Stretching zero-point energy of bromine nitrate

Consider the 4 bonds of bromine nitrate (SMILES O=[N+]([O-])OBr), with the dihedral Br–O–N–O near 0°, leaving out all other motion: 1 is O–Br (1.855 Å, a = 1.7 Å⁻¹); 2 is N–O (1.466 Å, a = 2.15 Å⁻¹); 3 is N–O (1.192 Å, a = 2.64 Å⁻¹); 4 is N–O (1.191 Å, a = 2.65 Å⁻¹). With Δrᵢ a bond's extension and aᵢ its Morse parameter, let xᵢ = aᵢΔrᵢ ∈ ℝ, pᵢ = −i∂/∂xᵢ and yᵢ = 1 − exp(−xᵢ). Wilson's kinetic matrix and B3LYP/def2-SVP force constants, rounded and without couplings under 0.4%, give symmetric matrices g and f. In cm⁻¹, H = p·gp + y·fy, with

p·gp = 3.66p₁² + 10.4p₂² + 15.7p₃² + 15.9p₄² − 3.3p₁p₂ − 4.5p₂p₃ − 6.5p₂p₄ − 11p₃p₄,
y·fy = 25600y₁² + 13700y₂² + 46100y₃² + 45700y₄² + 7800y₁y₂ − 700y₁y₃ + 370y₁y₄ + 10000(y₂y₃ + y₃y₄) + 8400y₂y₄.

Bound its lowest eigenvalue E. All claims are about this model, not about experiment.

Bounds, including any figure marked "at least", are rounded outwards (lower ones down, upper ones up); within lower bounds, ε and d·η/2 are rounded up, and the bonds' energies down. The percentages below come from the printed numbers.

Uncoupled, each bond would be a Morse oscillator with energy √(gᵢᵢfᵢᵢ) − gᵢᵢ/4, in all 305.183 + 374.865 + 846.822 + 848.451 = 2375.321. Since |2gᵢⱼpᵢpⱼ| ≤ ε(gᵢᵢpᵢ² + gⱼⱼpⱼ²) for ε = |gᵢⱼ|/√(gᵢᵢgⱼⱼ), and likewise for f, paying for the cross terms leaves the shares (0.732, 0.302, 0.474, 0.398) of the gᵢᵢ and (0.774, 0.424, 0.681, 0.717) of the fᵢᵢ. So E ≥ 229.73 + 134.28 + 481.49 + 453.78 = 1299.28, and with one quantum in bond 2 the next level is at least 1563.14.

Completing a square with any vector field F(x) gives p·gp ≥ div F − F·g⁻¹F. Take F = N(y − η) for a matrix N with diagonal d, so that div F = Σdᵢ(1 − yᵢ), and put η = f⁻¹d/2. What remains is a quadratic form, and

E ≥ tr N − d·η/2 whenever f − Nᵀg⁻¹N ⪰ 0.

For N = diag(256, 291.6, 656.5, 628.6) that matrix has the pivots 6060, 3280, 10400, 0.318, and E ≥ 1832.7 − 5.09. The choice N = √(gf) makes the matrix vanish. Its trace is half the sum of the harmonic frequencies 583.4, 683.1, 1406.6, 1868.2, which before their rounding is at least 2270.64. It has d = (294.92, 335.03, 820.71, 819.99) and η = (0.00493, 0.00576, 0.00749, 0.00760), whose unrounded values give d·η/2 ≤ 7.89.

From above, take the product of exp(−bᵢ(1 − mᵢ)xᵢ + bᵢyᵢ), with b = (83.63, 36.29, 54.19, 53.61) and means ⟨y⟩ = m = (0.00493, 0.00719, 0.00764, 0.00781). Its energy is 1184.65 (kinetic) + 1184.70 (variances) + 8.69 (m·fm). Ritz's method multiplies it by polynomials in y. Each distance below is to the best opposite bound, 2262.75 or 2263.25, relative to the anharmonic correction 7.89.

method | bound | distance | time
N diagonal | ≥ 1827.61 | 5520% | 40 ms
N on bonds that meet (12 entries) | ≥ 2243.2 | 254% | 30 ms
N full (16 entries) | ≥ 2262.75 | 6.3% | 7 ms
degree 0 (1 function) | ≤ 2378.1 | 1460% | 40 ms
degree 2 (15 functions) | ≤ 2274.3 | 146% | 30 ms
degree 4 (70 functions) | ≤ 2264.5 | 22% | 30 ms
degree 6 (210 functions) | ≤ 2263.39 | 8.1% | 40 ms
degree 8 (495 functions) | ≤ 2263.26 | 6.5% | 40 ms
degree 12 (1820 functions) | ≤ 2263.25 | 6.3% | 90 ms

Temple's inequality cannot start, since 1563.14 is 700 below the trial energy. So 2262.75 ≤ E ≤ 2263.25 for bromine nitrate, and the uncoupled value is too high by at least 110.

Forcing some entries of N to zero, and maximizing its trace again, shows what the 5 kinds of pair with the largest |NᵢⱼNⱼᵢ| are worth; the loss is the fall in the lower bound. Couplings are relative to the geometric mean of the diagonal, and the correlation of the y's is the Ritz state's.

pairs | bonds | in g | in f | correlation | loss
(3,4) | N–O, N–O | −0.348 | 0.109 | −0.216 | 220
(2,3) | N–O, N–O | −0.176 | 0.199 | −0.179 | 14
(2,4) | N–O, N–O | −0.253 | 0.168 | −0.193 | 71
(1,3) | O–Br, N–O | 0 | −0.010 | 0.023 | 9.6
(1,2) | O–Br, N–O | −0.267 | 0.208 | −0.245 | 12

Gaps and ratios use the printed bounds unless stated. Intermediate decimals and uncertified values are each rounded from full precision. The final lower bound is that of the full N, kept to eight decimals.